Magnetization steps of spins 1/2 on a 14-site fragment of the triangular lattice

All 14 sites have spin s = 1/2. H = Σ J Sᵢ·Sⱼ over 17 bonds:
J = 1 on 1–3, 1–4, 2–5, 2–6, 3–4, 4–7, 5–6, 5–8, 7–8, 7–10, 8–11, 9–10, 9–13, 10–13, 11–12, 11–14, 12–14
Bound the lowest energy E(S) of each total spin. With M the total Sᶻ, which M are provably the ground state's in H − hM?

Bounds on E(S) are rounded outwards (lower ones down, upper ones up), and the largest ε is rounded up. Gaps, steps and percentages come from the printed numbers.

The polarized state has E(7) = 17×0.25 = 4.25. A magnon Σ uᵢS⁻ᵢ lowers this by ε if εuᵢ = Σⱼ J sⱼ(uᵢ − uⱼ). Here Σⱼ J sⱼ is 1 on {1,2,3,6,9,12,13,14} and 1.5 on {4,5,7,8,10,11}, which leads to ε(ε − 3/2)⁴(ε² − 2ε + 1/4)²(ε² − 3ε + 7/4)(ε³ − 4ε² + (15/4)ε − 1/4) = 0. The largest ε is the top root of ε³ − 4ε² + (15/4)ε − 1/4, just under 2.5888. Magnons are bosons whose hard cores and SᶻSᶻ repulsion (J > 0) only raise the energy, so E(7 − k) ≥ 4.25 − 2.5888k, and ε is the saturation field.

For S = 3, split H − (11/7)M into solvable pieces and their symmetry images, whose minima add up to a lower bound. S(A) sums the spins on the sites A, and a ⊗ b → c gives the sizes of two spins and of their sum. M′ is a piece's own M:
  (1/7) S₁·S₃ − (1/7)M′ is least at 1/2 ⊗ 1/2 → 0: (1/7)×(−3/4) − (1/7)×0 = −3/28; likewise S₂·S₆, S₉·S₁₃ and S₁₂·S₁₄
  S₇·S₈ − M′ is least at 1/2 ⊗ 1/2 → 0: −3/4 − 1×0 = −3/4
  (2/21) S₄·S(1,7) − (1/7)M′ is least at 1/2 ⊗ 1 → 1/2: (2/21)×(−1) − (1/7)×(1/2) = −1/6 [8 images]
  (1/21) S₄·S(1,3,7) is least at 1/2 ⊗ 3/2 → 1: (1/21)×(−5/4) = −5/84; likewise S₅·S(2,6,8), S₁₀·S(7,9,13) and S₁₁·S(8,12,14)
  (16/21) S₇·S(4,10) is least at 1/2 ⊗ 1 → 1/2: (16/21)×(−1) = −16/21; likewise S₈·S(5,11)
  (3/7) S(1,3,4)² − (9/7)M′ is least at spin 1/2: (3/7)×(3/4) − (9/7)×(1/2) = −9/28; likewise S(2,5,6)², S(9,10,13)² and S(11,12,14)²
Bonds in several pieces get their full J: 6/7 + 1/7 = 1 on 1–3; 6/7 + 2/21 + 1/21 = 1 on 1–4; 16/21 + 2×2/21 + 1/21 = 1 on 4–7 (and bonds equivalent by symmetry). The pieces' fields total 9/7 + 2×1/7 = 11/7 on 1…6, 9…14; 1 + 4×1/7 = 11/7 on 7, 8. Subtract the squares' s(s+1) terms, 27/7. The sum is −4×3/28 − 3/4 − 8×1/6 − 4×5/84 − 2×16/21 − 4×9/28 − 27/7 = −113/12, so at M = S, E(S) ≥ −113/12 + (11/7)S.

A moment bound minimizes ⟨H⟩ requiring only ⟨O†O⟩ ≥ 0 for spin polynomials O of a given degree (at degree 3, scalars and vectors on connected sites), and that S² acts as S(S+1) in the moments used. From degree 2 it also uses two facts about a sector's lowest state: ⟨[H, Sᵢ·Sⱼ×Sₖ]⟩ = 0, and ⟨[O, [H, O]]⟩ ≥ 0 for O = Σ c Sᵢ·Sⱼ. At S = 3 the sizes are 13 (<0.1 s), 174 (0.2 s) and 228 (0.2 s) moments. Certified bounds on E(S), with the pieces retuned for each S:
S | multiplets | magnons ≥ | pieces ≥ | degree 1 ≥ | degree 2 ≥ | degree 3 ≥ | trial ≤
6 | 13 | 1.661 | 1.500 | −3.759 | 1.661 | 1.661 | 1.662
5 | 77 | −0.928 | −1.084 | −5.242 | −0.504 | −0.455 | −0.441
4 | 273 | −3.517 | −3.070 | −6.251 | −2.327 | −2.221 | −2.175
3 | 637 | −6.106 | −4.703 | −7.051 | −3.876 | −3.825 | −3.810
2 | 1001 | −8.694 | −5.250 | −7.651 | −4.715 | −4.654 | −4.634
1 | 1001 | −11.283 | −5.250 | −8.051 | −5.066 | −5.064 | −5.063
0 | 429 | −13.872 | −5.250 | −8.251 | −5.165 | −5.165 | −5.164

Relative to the spectrum's width, about 4.25 + 5.164 = 9.414, the worst gaps to the trial energies are 93% for magnons (at S = 0), 9.5% for pieces (at S = 4), 58% for degree 1 (at S = 6), 1.6% for degree 2 (at S = 4) and 0.49% for degree 3 (at S = 4).

M = S is lowest wherever its trial energy − hS is below the lower bound − hS′ of every other spin S′. That proves these steps below saturation:
  M = 0 between h = 0 and −5.064 + 5.164 = 0.1
  M = 1 between h = −5.063 + 5.165 = 0.102 and −4.654 + 5.063 = 0.409
  M = 2 between h = −4.634 + 5.064 = 0.43 and −3.825 + 4.634 = 0.809
  M = 3 between h = −3.81 + 4.654 = 0.844 and −2.221 + 3.81 = 1.589
  M = 4 between h = −2.175 + 3.825 = 1.65 and −0.455 + 2.175 = 1.72
  M = 5 between h = −0.441 + 2.221 = 1.78 and 1.661 + 0.441 = 2.102
  M = 6 between h = 1.662 + 0.455 = 2.117 and 4.25 − 1.662 = 2.588
The widest of these, at 3/7 of the full M, spans 29% of the saturation field.